The best shape of cluster for the attractive Hubbard model on the square-hexagon-dodecagon lattice at n = 1

Spin-½ electrons move on an infinite two-dimensional lattice with sites A, B, C, D, E, F, G, L, M, O, Q and R in each cell. Each cell's bonds, with the far end's cell offset in brackets, are of three types:
  α: A–B, C–D, E–F, G–L, M–O, Q–R
  β: A–R, B–C, D–E, F–G, L–M, O–Q
  γ: A–F(1,0), R–G(1,0), B–M(0,1), C–L(0,1), O–E(1,−1), Q–D(1,−1)
Each site has three bonds.

  H = −Σ_bonds t T_ij + Σ_sites (U/2) q_i²,

with T_ij = Σ_σ (c†_iσ c_jσ + h.c.) and q_i = n_i − 1. Here t = 1 and U = −3. There is n = 1 electron per site, and e is the ground-state energy per site.

Which of these clusters of four sites gives the highest lower bound on e? Sites are named by position, so B10 is site B of cell (1,0).
  (a) A00 B00 C00 F10
  (b) A00 B00 C00 L01
  (c) A00 B00 L01 M01
  (d) A00 B00 C00 M01

Bounds are rounded outwards (lower ones down, upper ones up). Gaps come from the printed numbers.

Averaging a ground state over the lattice's symmetries keeps its energy and gives equivalent terms equal means. All sites are equivalent. So if a cluster operator h has the same total coefficient, for each type of term, as one cell of H, then 12e = ⟨h⟩, which is at least the lowest level λ of h over all sectors of particle number and Sᶻ. Particle–hole symmetry makes a chemical potential unnecessary. A cluster's means refer to the lowest state of h, or to a mixture if there are several. A cell has six α bonds, six β bonds and six γ bonds, so with the sites numbered as listed, equal weights are:
cluster | bonds | shape | weight of a bond (α, β, γ) | of a site
(a) | α 12, β 23, γ 14 | path | 6, 6, 6 | 3
(b) | α 12, β 23, γ 34 | path | 6, 6, 6 | 3
(c) | α 12, β 34, γ 24 | path | 6, 6, 6 | 3
(d) | α 12, β 23, γ 24 | star | 6, 6, 6 | 3

Upper bounds come from trial states. Uncorrelated sites, filled at random so as to minimize just the on-site terms, have energy −1.5. A Hartree–Fock state (densities that differ by up to 1.15 on equivalent sites) gives e ≤ −2.2914. Separate strips holding 17/18 of the bonds, in matrix-product states of bond dimension 120, give e ≤ −2.2907. A gap is the distance from a lower bound to −2.2914, relative to the energy −1.5 + 2.2914 = 0.7914 gained over the uncorrelated sites.

N lists the particle numbers in one optimal mixture, with uncertified probabilities.
cluster | equal weights | optimized weights | gap | N | seconds
(a) | −3.1012 | −3.0913 | 101% | 4 | <0.1
(b) | −3.1012 | −3.0913 | 101% | 4 | <0.1
(c) | −3.1012 | −3.0913 | 101% | 4 | <0.1
(d) | −2.7903 | −2.6375 | 44% | 2 (0.40), 3 (0.08), 4 (0.04), 5 (0.08), 6 (0.40) | <0.1

Cluster (d) is best either way. Reweighting helps (d) most, by 0.1528.

The weights of (a) round to
  h = −6 T_12 − 6 T_23 − 6 T_14 − 7.32 q_1² − 7.32 q_2² − 1.68 q_3² − 1.68 q_4².
With 0, 1, 2, … electrons the lowest levels are about −18.00, −22.50, −31.07, −33.09, −37.095, −33.09, −31.07, −22.50, −18.00. The proved minimum gives e ≥ −37.0950/12 ≥ −3.0913.

The weights of (c) round to
  h = −6 T_12 − 6 T_34 − 6 T_24 − 1.68 q_1² − 7.32 q_2² − 1.68 q_3² − 7.32 q_4².
The levels are about −18.00, −22.50, −31.07, −33.09, −37.095, −33.09, −31.07, −22.50, −18.00. The proved minimum gives e ≥ −37.0950/12 ≥ −3.0913.

For (d), h is the sum over rows of the coefficient times the average of the operators.
operators | equal share | mean at equal shares (uncertified) | optimized coefficient, rounded
q_i², total −18:
  q_1² | 1/4 | 0.80 | 0
  q_2² | 1/4 | 0.59 | −18
  q_3² | 1/4 | 0.80 | 0
  q_4² | 1/4 | 0.80 | 0
The terms that leave no choice add −6 T_12 − 6 T_23 − 6 T_24.
The levels are about −18.00, −22.75, −31.650, −31.650, −31.650, −31.650, −31.650, −22.75, −18.00. The proved minimum gives e ≥ −31.6496/12 ≥ −2.6375. Equal weights let ⟨q_4²⟩ exceed ⟨q_2²⟩ by 0.21, and the optimum brings both to about 0.70.

The gap 0.3461 of (d) splits among the terms of H by the difference of their uncertified means:
term | coefficient per site | mean in the bound | in the best trial state | part of the gap
T_ij on α bonds | −0.5 | 1.0597 | 1.0072 | 0.026
T_ij on β bonds | −0.5 | 1.0596 | 0.7719 | 0.144
T_ij on γ bonds | −0.5 | 1.0596 | 0.8096 | 0.125
q_i² | −1.5 | 0.6987 | 0.6648 | 0.051

Two shapes can share H, each adding its own λ. Pairing (d) with (a), (b) or (c) gains nothing at this precision.

Result: −2.6375 ≤ e ≤ −2.2914, a gap of 44%. The lower bound comes from cluster (d), as worked above.

With U tripled, the optimized bounds become (a) −5.3599, (b) −5.3599, (c) −5.3599 and (d) −5.0543, so the lead is unchanged.